Comparing two shapes by bounds, starting from two C–O π bonds and two lone pairs of methylglyoxal with the three bonds at C4 in one plane

Methylglyoxal (C₃H₄O₂, SMILES CC(=O)C=O, with its heavy atoms numbered from the left), with the three bonds at C4 in one plane. Bond lengths in Å: C2–O3, C4–O5 1.20. We keep 8 electrons in 6 localized RHF/6-31G* orbitals, and freeze the other 30. Filled in the mean field: 1 = sp(O5), 2 = π(C4–O5), 3 = π(C2–O3), 4 = p(O3). Empty: 5 = π*(C4–O5), 6 = π*(C2–O3).
H = Σ h_pq E_pq + ½ Σ (pq|rs) (E_pq E_rs − δ_qr E_ps), where E_pq = a†_p↑ a_q↑ + a†_p↓ a_q↓. It is defined by these rounded integrals, in millihartree, with h_pq = h_qp and (pq|rs) = (qp|rs) = (rs|pq). Any others are small, and are set to zero.
h11 = −3449, h22 = −2973, h33 = −2972, h44 = −3066, h55 = −2495, h66 = −2441, h12 = −1, h14 = 5, h15 = 2, h16 = −1, h23 = 26, h24 = −3, h25 = 317, h26 = 11, h34 = −1, h35 = 15, h36 = 277, h45 = −6, h46 = 1, h56 = −120
(11|11) = 885, (11|22) = 576, (11|33) = 158, (11|44) = 145, (11|55) = 493, (11|66) = 180, (22|22) = 581, (22|33) = 195, (22|44) = 178, (22|55) = 532, (22|66) = 223, (33|33) = 582, (33|44) = 583, (33|55) = 225, (33|66) = 526, (44|44) = 753, (44|55) = 206, (44|66) = 492, (55|55) = 564, (55|66) = 256, (66|66) = 565
(12|12) = 61, (15|15) = 52, (25|25) = 158, (26|26) = 6, (34|34) = 27, (35|35) = 7, (36|36) = 153, (46|46) = 14, (56|56) = 5
(11|23) = −15, (11|25) = −204, (11|26) = −34, (11|35) = 27, (11|36) = 24, (11|56) = 12, (22|23) = −6, (22|25) = −90, (22|26) = −32, (22|35) = 28, (22|36) = 31, (33|23) = −5, (33|25) = 33, (33|26) = 25, (33|35) = −36, (33|36) = −91, (33|45) = 4, (44|23) = −10, (44|25) = 31, (44|26) = 23, (44|35) = −37, (44|36) = −156, (44|45) = 7, (44|56) = 11, (55|26) = −26, (55|35) = 29, (55|36) = 35, (55|56) = −9, (66|25) = 37, (66|26) = 26, (66|35) = −29, (66|36) = 8, (66|56) = −8
(12|13) = −4, (12|15) = −54, (12|16) = −5, (13|15) = 4, (15|16) = 4, (23|25) = 14, (23|36) = 12, (25|26) = 9, (25|36) = 4, (25|56) = −15, (26|35) = −4, (34|46) = −17, (35|36) = 11, (36|56) = −17

H′ is for the same electrons at another shape. Methylglyoxal (C₃H₄O₂, SMILES CC(=O)C=O, with its heavy atoms numbered from the left), with the three bonds at C4 each 16° out of plane. Bond lengths in Å: C2–O3, C4–O5 1.20. The orbitals are named as before.
H′ has the same form, plus the constant 106 for the change in the energy of the nuclei and frozen electrons:
h11 = −3460, h22 = −2971, h33 = −3006, h44 = −3086, h55 = −2511, h66 = −2467, h12 = −19, h13 = −1, h14 = 4, h15 = 11, h16 = 1, h23 = 22, h24 = −13, h25 = 329, h26 = 12, h34 = 1, h35 = 6, h36 = 266, h45 = −17, h46 = 6, h56 = −118
(11|11) = 886, (11|22) = 564, (11|33) = 165, (11|44) = 151, (11|55) = 502, (11|66) = 190, (22|22) = 569, (22|33) = 201, (22|44) = 184, (22|55) = 536, (22|66) = 234, (33|33) = 588, (33|44) = 585, (33|55) = 222, (33|66) = 525, (44|44) = 747, (44|55) = 206, (44|66) = 488, (55|55) = 569, (55|66) = 256, (66|66) = 564
(12|12) = 57, (15|15) = 54, (25|25) = 162, (26|26) = 7, (34|34) = 27, (35|35) = 5, (36|36) = 151, (46|46) = 13, (56|56) = 5
(11|13) = 4, (11|16) = 7, (11|23) = −18, (11|24) = 11, (11|25) = −205, (11|26) = −38, (11|35) = 27, (11|36) = 26, (11|45) = −15, (11|56) = 19, (22|23) = −7, (22|24) = 6, (22|25) = −81, (22|26) = −34, (22|35) = 26, (22|36) = 33, (22|45) = −15, (22|56) = 4, (33|15) = −4, (33|16) = −4, (33|25) = 28, (33|26) = 28, (33|35) = −32, (33|36) = −93, (33|45) = 19, (44|16) = −4, (44|23) = −8, (44|25) = 27, (44|26) = 25, (44|35) = −32, (44|36) = −153, (44|45) = 28, (44|56) = 9, (55|26) = −30, (55|35) = 26, (55|36) = 34, (55|45) = −15, (55|56) = −6, (66|15) = −5, (66|16) = −5, (66|23) = 7, (66|25) = 31, (66|26) = 30, (66|35) = −24, (66|36) = 11, (66|45) = 13, (66|56) = −7
(12|13) = −5, (12|15) = −53, (12|16) = −6, (13|15) = 5, (15|16) = 6, (23|25) = 14, (23|36) = 12, (24|25) = −8, (25|26) = 10, (25|35) = −4, (25|56) = −19, (26|35) = −4, (34|46) = −17, (35|36) = 10, (36|45) = −10, (36|56) = −14

What does the change of shape cost in the lowest singlet level? Bound it from both sides. The answer is for these Hamiltonians, not the real molecule. The exact low levels and their states were computed first, by diagonalization. No proof relies on them, but they were used to pose the problem, and help to choose where to start, which bounds to try or keep and when to stop. A ket such as |222u0d⟩ is the normalized, spin-adapted configuration with those occupations n1, n2, …, where u and d are single electrons that raise and lower the running spin by ½ (Condon–Shortley phases, creators in orbital order). Numbers are shown rounded, so 0.00 need not be exactly zero, and bounds are rounded outwards. Any number whose inputs aren't all shown comes from unrounded values, and a list of the lowest or largest may stop within a tie.

Setting up
E₁ ≤ E₂ ≤ … are the levels of H on the 105 singlet configurations of 8 electrons.
Measure energies from ⟨222200|H|222200⟩ = −14955. The mean field of |222200⟩, F_pq = h_pq + Σ_r n_r [(pq|rr) − ½(pr|rq)], has F11 = −867, F22 = −555, F33 = −545, F44 = −528, F55 = 200, F66 = 228, F23 = −31, F45 = 9 and F56 = −98, with the rest at most 5 in size.
The lowest diagonal energies:
  |222200⟩ at 0
  ⟨222u0d|H|222u0d⟩ = F66 − F44 − (44|66) + 2(46|46) = 228 + 528 − 492 + 2·14 = 292 (p(O3) → π*(C2–O3))
  ⟨222ud0|H|222ud0⟩ = F55 − F44 − (44|55) = 200 + 528 − 206 = 522 (p(O3) → π*(C4–O5))
  |22u2d0⟩ at 534
E′₁ ≤ E′₂ ≤ … are the levels of H′ on the 105 singlet configurations of 8 electrons. In the working for a level of H′, every H and integral refers to H′. The mean field of |222200⟩ in H′ has F11 = −871, F22 = −561, F33 = −543, F44 = −526, F55 = 200, F66 = 236, F12 = −19, F16 = −8, F23 = −32, F24 = 15 and F56 = −80, with the rest at most 6 in size.
The lowest diagonal energies:
  |222200⟩ at 37
  ⟨222u0d|H′|222u0d⟩ = 37 + F66 − F44 − (44|66) + 2(46|46) = 37 + 236 + 526 − 488 + 2·13 = 337 (p(O3) → π*(C2–O3))
  ⟨222ud0|H′|222ud0⟩ = 37 + F55 − F44 − (44|55) = 37 + 200 + 526 − 206 = 557 (p(O3) → π*(C4–O5))

Second-order estimates
A configuration with coupling r that lies Δ higher should lower a state by the gain √(Δ²/4 + r²) − Δ/2 ≈ r²/Δ. Summed gains give estimates but prove nothing:
  E₁ from |222200⟩: 0 − 29 for |202220⟩ (r = 158, Δ = 843) − 25 for |220202⟩ (r = 153, Δ = 895) − 1.6 for |022220⟩ (r = 52, Δ = 1715) − 1.3 for the rest = −57
  E′₁ from |222200⟩: 37 − 30 for |202220⟩ (r = 162, Δ = 840) − 24.4 for |220202⟩ (r = 151, Δ = 912) − 1.7 for |022220⟩ (r = 54, Δ = 1697) − 1.6 for the rest = −21

A lower bound on E′₂
Bounds on E′₂, E′₃, E′₄ and E′₅ were sought with four model spaces from a greedy search, and the one below was picked for a wide gap, favouring fewer states to follow. Gershgorin's theorem, with positive weights w, comes from a square (w_g c_f ± w_f c_g)² in the amplitudes of each two coupled configurations. Outside a chosen model space, it puts H above the diagonal matrix G_f = H_ff − R_f/w_f, with R_f = Σ |H_fg| w_g over the others outside. If the model space has m configurations, then by min-max level m + 1 is at least the lowest row G_f.
Take |222200⟩ as the model space. Equal weights give:
  |222u0d⟩: 337 − (183 to |22ud02⟩ + 162 to |202u2d⟩ + 89 to |222ud0⟩ + 241 to 24 others) = −338
  |222ud0⟩: 557 − (211 to |22uudd⟩ + 151 to |220ud2⟩ + 146 to |22udud⟩ + 470 to 23 others) = −421
  |2u2dud⟩: 632 − (145.5 to |2u2udd⟩ + 145 to |2uudd2⟩ + 134 to |2u2d02⟩ + 639.5 to 32 others) = −432
The other 101 rows are at least −390. So E′₂ ≥ −432. No weights can lift every row above a configuration's second-order energy, the lowest root of t = H_ff − Σ H_fg²/(H_gg − t), since each neighbour g needs w_g ≥ |H_fg| w_f/(H_gg − t). The lowest root, for |222u0d⟩, is t = 337 − 183²/(892 − t) − 162²/(1179 − t) − 89²/(557 − t) − … = 230. The true limit for weights is 143 (computed), the lowest level outside the model space if every coupling is made negative. To reach a target t, start at w = 1 and keep raising each weight to the first whole number above R_f/(H_ff − t).
Take the target t = 60, which bisection finds to be the highest multiple of 20 that weights of up to 10 reach. 14 rows fall short, the worst needing 675/277 = 2.4 for |222u0d⟩, 978/497 = 2.0 for |222ud0⟩ and 1064/572 = 1.9 for |2u2dud⟩. The weights settle at 10 for |222u0d⟩; 8 for |222ud0⟩; 7 for |2u2dud⟩; 5 for |2u2udd⟩; 2 to 4 for 38 more; 1 elsewhere. For example:
  |222u0d⟩: 337 − (183·4 to |22ud02⟩ + 89·8 to |222ud0⟩ + 1244 to 25 others)/10 = 68
  |222ud0⟩: 557 − (89·10 to |222u0d⟩ + 210.7·4 to |22uudd⟩ + 2215 to 24 others)/8 = 64
So E′₂ ≥ 60.

A trial state for E′₁
Let ψ be the normalized lowest state in a trial space of selected configurations, with the mean μ (an upper bound), the residual r = (H − μ)ψ and the variance σ² = |r|². Select |222200⟩. Then μ = 37.0 and σ² = 53400. If the first level is E and the second is at least β > μ, then ⟨(H − E)(H − β)⟩ ≥ 0 gives Temple's bound E ≥ μ − σ²/(β − μ), whose last term is the loss. With β = 60, E′₁ ≥ 37.0 − 53400/23 = −2290.

A lower bound on E₂
Bounds on E₂, E₃, E₄ and E₅ were sought with four model spaces from a greedy search, and the one below was picked for a wide gap, favouring fewer states to follow.
Take |222200⟩ as the model space. Equal weights give:
  |222u0d⟩: 292 − (182 to |22ud02⟩ + 158 to |202u2d⟩ + 109 to |222ud0⟩ + 177 to 20 others) = −334
  |222ud0⟩: 522 − (214.3 to |22uudd⟩ + 153 to |220ud2⟩ + 148 to |22udud⟩ + 362.5 to 19 others) = −356
  |2u2dud⟩: 586 − (160.5 to |2u2d20⟩ + 159.1 to |2u2d02⟩ + 146.4 to |2uudd2⟩ + 544.2 to 29 others) = −424.2
  |2ud2ud⟩: 640 − (258 to |2uu2dd⟩ + 137 to |2ud220⟩ + 136 to |2ud202⟩ + 529 to 29 others) = −420
The other 100 rows are at least −192. So E₂ ≥ −425. The lowest root, for |222u0d⟩, is t = 292 − 182²/(835 − t) − 109²/(522 − t) − 158²/(1146 − t) − … = 178. The true limit for weights is 84 (computed).
Take the target t = 80, which bisection finds to be the highest multiple of 10 that weights of up to 200 reach. 15 rows fall short, the worst needing 626/212 = 3.0 for |222u0d⟩, 878/442 = 2.0 for |222ud0⟩ and 1010/506 = 2.0 for |2u2dud⟩. The weights settle at 162 for |222u0d⟩; 112 for |222ud0⟩; 65 for |2u2dud⟩; 61 for |22ud02⟩; 50 for |22uudd⟩; 49 for |22udud⟩; 45 for |2u2udd⟩; 2 to 42 for 56 more; 1 elsewhere. For example:
  |222u0d⟩: 292 − (109·112 to |222ud0⟩ + 182·61 to |22ud02⟩ + 11034 to 21 others)/162 = 80
  |222ud0⟩: 522 − (109·162 to |222u0d⟩ + 214·50 to |22uudd⟩ + 20843 to 20 others)/112 = 83
So E₂ ≥ 80.

A trial state for E₁
Select |222200⟩. Then μ = 0.0 and σ² = 52200. With β = 80, E₁ ≥ 0.0 − 52200/80 = −653. From here, aim for a window of at most 5 on E′₁ − E₁.

Now E′₁ − E₁ lies in [−2290, 690], whose width has 2327 from E′₁ and 653 from E₁.

Improving the trial state for E′₁
Each addition cancels its share of σ², but brings new residuals.
Candidates to add:
  |220202⟩ (π(C2–O3)² → π*(C2–O3)²): r = 151, Δ = 912, gain 24, share 43%
  |202220⟩ (π(C4–O5)² → π*(C4–O5)²): r = 162, Δ = 840, gain 30, share 49%
  |022220⟩: r = 54, Δ = 1697, gain 1.7, share 5%
This step's goal is to bring the window on E′₁ below 2.3. Steps of up to three configurations were tried, but the best of each size falls short of that, so settle for a smaller one. Add |220202⟩ and |202220⟩, the best two of these for the window. Then μ = −16.0 and σ² = 8540. So E′₁ ≥ −16.0 − 8540/76.0 = −129.

Now E′₁ − E₁ lies in [−129, 637], whose width has 113 from E′₁ and 653 from E₁.

Improving the trial state for E₁
Candidates to add:
  |220202⟩ (π(C2–O3)² → π*(C2–O3)²): r = 153, Δ = 895, gain 25, share 45%
  |202220⟩ (π(C4–O5)² → π*(C4–O5)²): r = 158, Δ = 843, gain 29, share 48%
  |022220⟩: r = 52, Δ = 1715, gain 1.6, share 5%
This step's goal is to bring the window on E₁ below 2.3. Steps of up to three configurations were tried, but the best of each size falls short of that, so settle for a smaller one. Add |220202⟩ and |202220⟩, the best two of these for the window. Then μ = −52.6 and σ² = 8460. So E₁ ≥ −52.58 − 8460/133 = −117.

Now E′₁ − E₁ lies in [−76.5, 101], whose width has 113 from E′₁ and 64.5 from E₁.

Improving the trial state for E′₁
Candidates to add:
  |22u20d⟩: r = −0.15·150 + 0.972·2.8 = −20, Δ = 609, gain 0.66, share 5%
  |22uudd⟩: r = −0.972·17 + 0.15·17 = −14, Δ = 1180, gain 0.17, share 2%
  |2202ud⟩ (π(C2–O3)² → π*(C4–O5) π*(C2–O3)): r = 0.1522·108.9 + 0.972·14.14 = 30.32, Δ = 1086, gain 0.85, share 11%
  |2u22d0⟩: r = −0.176·116 + 0.972·1.4 = −19, Δ = 602, gain 0.60, share 4%
  |2022ud⟩ (π(C4–O5)² → π*(C4–O5) π*(C2–O3)): r = 0.18·119 + 0.972·14 = 35, Δ = 1070, gain 1.1, share 14%
  |200222⟩ (π(C4–O5)² π(C2–O3)² → π*(C4–O5)² π*(C2–O3)²): r = −0.1764·151 − 0.152·162 = −51.3, Δ = 1823, gain 1.4, share 31%
  |022220⟩ (sp(O5)² → π*(C4–O5)²): r = 0.972·54 − 0.18·57 = 42, Δ = 1750, gain 1.0, share 21%
This step's goal is to bring the window on E′₁ below 2.3. Steps of up to six configurations were tried, but the best of each size falls short of that, so settle for a smaller one. Add all but |22u20d⟩ and |22uudd⟩, the best five of these for the window. Then μ = −21.2 and σ² = 1910. So E′₁ ≥ −21.2 − 1910/81.2 = −44.8. Choosing by gain gives μ = −21.2, σ² = 1990, E′₁ ≥ −45.8.

Now E′₁ − E₁ lies in [7.7, 95.8], whose width has 23.6 from E′₁ and 64.5 from E₁.

Improving the trial state for E₁
Candidates to add:
  |22u20d⟩: r = −0.157·141.4 + 0.973·1.41 = −20.83, Δ = 606, gain 0.72, share 5%
  |2202ud⟩ (π(C2–O3)² → π*(C4–O5) π*(C2–O3)): r = 0.157·134 + 0.973·15.6 = 36.2, Δ = 1072, gain 1.2, share 15.5%
  |2u22d0⟩: r = −0.1716·128.7 + 0.973·1.4 = −20.7, Δ = 592, gain 0.72, share 5%
  |2022ud⟩ (π(C4–O5)² → π*(C4–O5) π*(C2–O3)): r = 0.17·139 + 0.973·13 = 36, Δ = 1087, gain 1.2, share 15%
  |200222⟩ (π(C4–O5)² π(C2–O3)² → π*(C4–O5)² π*(C2–O3)²): r = −0.17·153 − 0.16·158 = −51, Δ = 1819, gain 1.4, share 31%
  |022220⟩ (sp(O5)² → π*(C4–O5)²): r = 0.973·52 − 0.172·61 = 40.1, Δ = 1768, gain 0.91, share 19%
This step's goal is to bring the window on E₁ below 2.3. Steps of up to six configurations were tried, but the best of each size falls short of that, so settle for a smaller one. Add all but |22u20d⟩ and |2u22d0⟩, the best four of these for the window. Then μ = −57.4 and σ² = 1960. So E₁ ≥ −57.4 − 1960/137.4 = −71.7.

Now E′₁ − E₁ lies in [12.6, 50.5], whose width has 23.6 from E′₁ and 14.3 from E₁.

Improving the trial state for E′₁
The largest |r| are 20 on |22u20d⟩, 14 on |22uudd⟩ and 11 on |2ud220⟩. Totals above each cut:
  above 10: six configurations, gain 1.2, share 57%
  above 5: 18 configurations, gain 1.9, share 94%
  above 3: 23 configurations, gain 2.0, share 99%
  above 1: 31 configurations, gain 2.0, share 99.8%
This step's goal is to bring the window on E′₁ below 2.3. Of the cuts on |r| that were tried (20, 10, 5 and 3), take the highest that meets the goal. Add all above 5, and then any whose new residuals are above it, which takes the trial space from eight to 30 configurations. Then μ = −23.38 and σ² = 132. So E′₁ ≥ −23.38 − 132/83.4 = −24.97.

Now E′₁ − E₁ lies in [32.43, 48.32], whose width has 1.59 from E′₁ and 14.3 from E₁.

Improving the trial state for E₁
The largest |r| are 23 on |2u22d0⟩, 21 on |22u20d⟩ and 12 on |222ud0⟩. Totals above each cut:
  above 20: two configurations, gain 1.6, share 49%
  above 10: six configurations, gain 2.1, share 74%
  above 5: 13 configurations, gain 2.4, share 97%
  above 2: 18 configurations, gain 2.5, share 99.3%
This step's goal is to bring the window on E₁ below 3.1. Of the cuts on |r| that were tried (20, 10 and 5), take the highest that meets the goal. Add all above 5, and then any whose new residuals are above it, which takes the trial space from seven to 23 configurations. Then μ = −60.14 and σ² = 111. So E₁ ≥ −60.14 − 111/140 = −60.94.

Result
E′₁ lies in [−24.97, −23.38] and E₁ lies in [−60.94, −60.14]. So the change in energy, E′₁ − E₁, is between −24.97 + 60.14 = 35.17 and −23.38 + 60.94 = 37.56, or in [92.3, 98.7] kJ/mol. Diagonalization gives E′₁ − E₁ = 36.78 (computed). The trial means for E′₁ and E₁ are 0.14 and 0.16 too high, so their difference is off by 0.020. Separate bounds can't use that cancellation, and their widths add up to 2.39.